Completing the square for a well with exponential walls

(a) A particle on the line has H = −d²/dx² + V with V = 9e^(−3x) + 2e^(2x) (ħ²/2m = 1). E₀ is its lowest energy. Bound E₀ from below by factorizing H, and from above by a trial state.
(b) As in (a), with V = 9e^(−3x) + 4e^(2x).

Bounds are rounded outwards (lower ones down, upper ones up). Gaps, and the percentages by which bounds miss, come from the rounded numbers as printed.

(a) Put y = e^(−x) > 0, so that y′ = −y and V = 9y³ + 2/y².

For real W(x), integrating ‖ψ′ + Wψ‖² by parts gives H = A†A + U, with A = d/dx + W and U = V + W′ − W². As A†A ≥ 0, E₀ ≥ inf U, and a number lies under U if the difference can be written with no negative term.

With W = a/y, U = 9y³ + a/y + (2 − a²)/y², and inf U is largest near a = 0.341. For W = 1/(2y),
  W′ = 1/(2y) and W² = 1/(4y²)
  U = 9y³ + 1/(2y) + 7/(4y²)
  y²(U − 29/4) = 9y⁵ − 29y²/4 + y/2 + 7/4 = (y − 2/3)²(9y³ + 12y² + 12y + 3) + (5/12)(y − 1)² ≥ 0
so E₀ ≥ 29/4 = 7.25.

With W = by + a/y, U = 9y³ − b²y² − by − 2ab + a/y + (2 − a²)/y², and inf U is largest near a = 1.41 and b = −3.24. For W = 7/(5y) − 17y/5,
  W′ = 17y/5 + 7/(5y) and W² = 289y²/25 − 238/25 + 49/(25y²)
  U = 9y³ − 289y²/25 + 17y/5 + 238/25 + 7/(5y) + 1/(25y²)
  y²(U − 67/6) = 9y⁵ − 289y⁴/25 + 17y³/5 − 247y²/150 + 7y/5 + 1/25 = y(y − 4/5)²(9y² + 71y/25 + 273/125) + 113y²/3750 + 7y/3125 + 1/25 ≥ 0
so E₀ ≥ 67/6 > 11.16.

Upper bound. The mean energy of any trial state is at least E₀. Take ψ = φ = y^(11/2) e^(−8y), so that ψ′/φ = 8y − 11/2. Averaging over the normalized φ², ⟨yⁿ⁺¹⟩/⟨yⁿ⟩ = (n + 11)/16, so ⟨1/y²⟩ = 128/45, ⟨y⟩ = 11/16, ⟨y²⟩ = 33/64 and ⟨y³⟩ = 429/1024. Then
  kinetic = ⟨64y² − 88y + 121/4⟩ = 33 − 121/2 + 121/4 = 11/4
  potential = ⟨9y³ + 2/y²⟩ = 3861/1024 + 256/45 = 435889/46080
and E₀ ≤ 11/4 + 435889/46080 < 12.21.

So 11.16 ≤ E₀ ≤ 12.21, a gap of 21% of the zero-point energy (4.97). Numerically (uncertified) E₀ ≈ 12.126. On the same scale the lower bounds 7.25 and 11.16 miss it by 98% and 19%, and the upper by 1.7%. In the numerical state, and for the last W, ⟨A†A⟩ makes up 6% of E₀ − 67/6 and ⟨U − 67/6⟩ the other 94%.

(b) Put y = e^(−x) > 0, so that y′ = −y and V = 9y³ + 4/y².

With W = ay, U = 9y³ − a²y² − ay + 4/y², and inf U is largest near a = −0.638. For W = −y,
  W′ = y and W² = y²
  U = 9y³ − y² + y + 4/y²
  y²(U − 2649/250) = 9y⁵ − y⁴ + y³ − 2649y²/250 + 4 = (y − 4/5)²(9y³ + 4077y²/320 + 125y/8 + 25/4) + 211y⁴/320 ≥ 0
so E₀ ≥ 2649/250 = 10.596.

With W = by + a/y, U = 9y³ − b²y² − by − 2ab + a/y + (4 − a²)/y², and inf U is largest near a = 2.00 and b = −3.42. For W = 2/y − 7y/2,
  W′ = 7y/2 + 2/y and W² = 49y²/4 − 14 + 4/y²
  U = 9y³ − 49y²/4 + 7y/2 + 14 + 2/y
  y(U − 127/8) = 9y⁴ − 49y³/4 + 7y²/2 − 15y/8 + 2 = (y − 7/8)²(9y² + 7y/2 + 128/49) + 383y²/3136 + 15y/896 ≥ 0
so E₀ ≥ 127/8 = 15.875.

With W = ky + b + a/y, U = 9y³ − k²y² − (2bk + k)y − 2ak − b² + (a − 2ab)/y + (4 − a²)/y², and inf U is largest near a = 1.67, b = 1.61 and k = −4.97. For W = −247y/50 + 79/50 + 42/(25y),
  W′ = 247y/50 + 42/(25y) and W² = 61009y²/2500 − 19513y/1250 − 7051/500 + 3318/(625y) + 1764/(625y²)
  U = 9y³ − 61009y²/2500 + 12844y/625 + 7051/500 − 2268/(625y) + 736/(625y²)
  y²(U − 41973/2500) = 9y⁵ − 61009y⁴/2500 + 12844y³/625 − 3359y²/1250 − 2268y/625 + 736/625 = (y − 1)²[(y − 3/5)²(9y + 97/250) + 4(y − 253/500)² + 861/62500] + 21y⁴/2500 ≥ 0
so E₀ ≥ 41973/2500 > 16.789.

Upper bound. Take ψ = φ = y⁷ e^(−9y), so that ψ′/φ = 9y − 7. Averaging over the normalized φ², ⟨yⁿ⁺¹⟩/⟨yⁿ⟩ = (n + 14)/18, so ⟨1/y²⟩ = 27/13, ⟨y⟩ = 7/9, ⟨y²⟩ = 35/54 and ⟨y³⟩ = 140/243. Then
  kinetic = ⟨81y² − 126y + 49⟩ = 105/2 − 98 + 49 = 7/2
  potential = ⟨9y³ + 4/y²⟩ = 140/27 + 108/13 = 4736/351
and E₀ ≤ 7/2 + 4736/351 = 11929/702 < 16.993.

So 16.789 ≤ E₀ ≤ 16.993, a gap of 3.4% of the zero-point energy (6.05). Numerically (uncertified) E₀ ≈ 16.8904. On the same scale the lower bounds 10.596, 15.875 and 16.789 miss it by 104%, 17% and 1.7%, and the upper by 1.7%. In the numerical state, and for the last W, ⟨A†A⟩ makes up 3% of E₀ − 41973/2500 and ⟨U − 41973/2500⟩ the other 97%.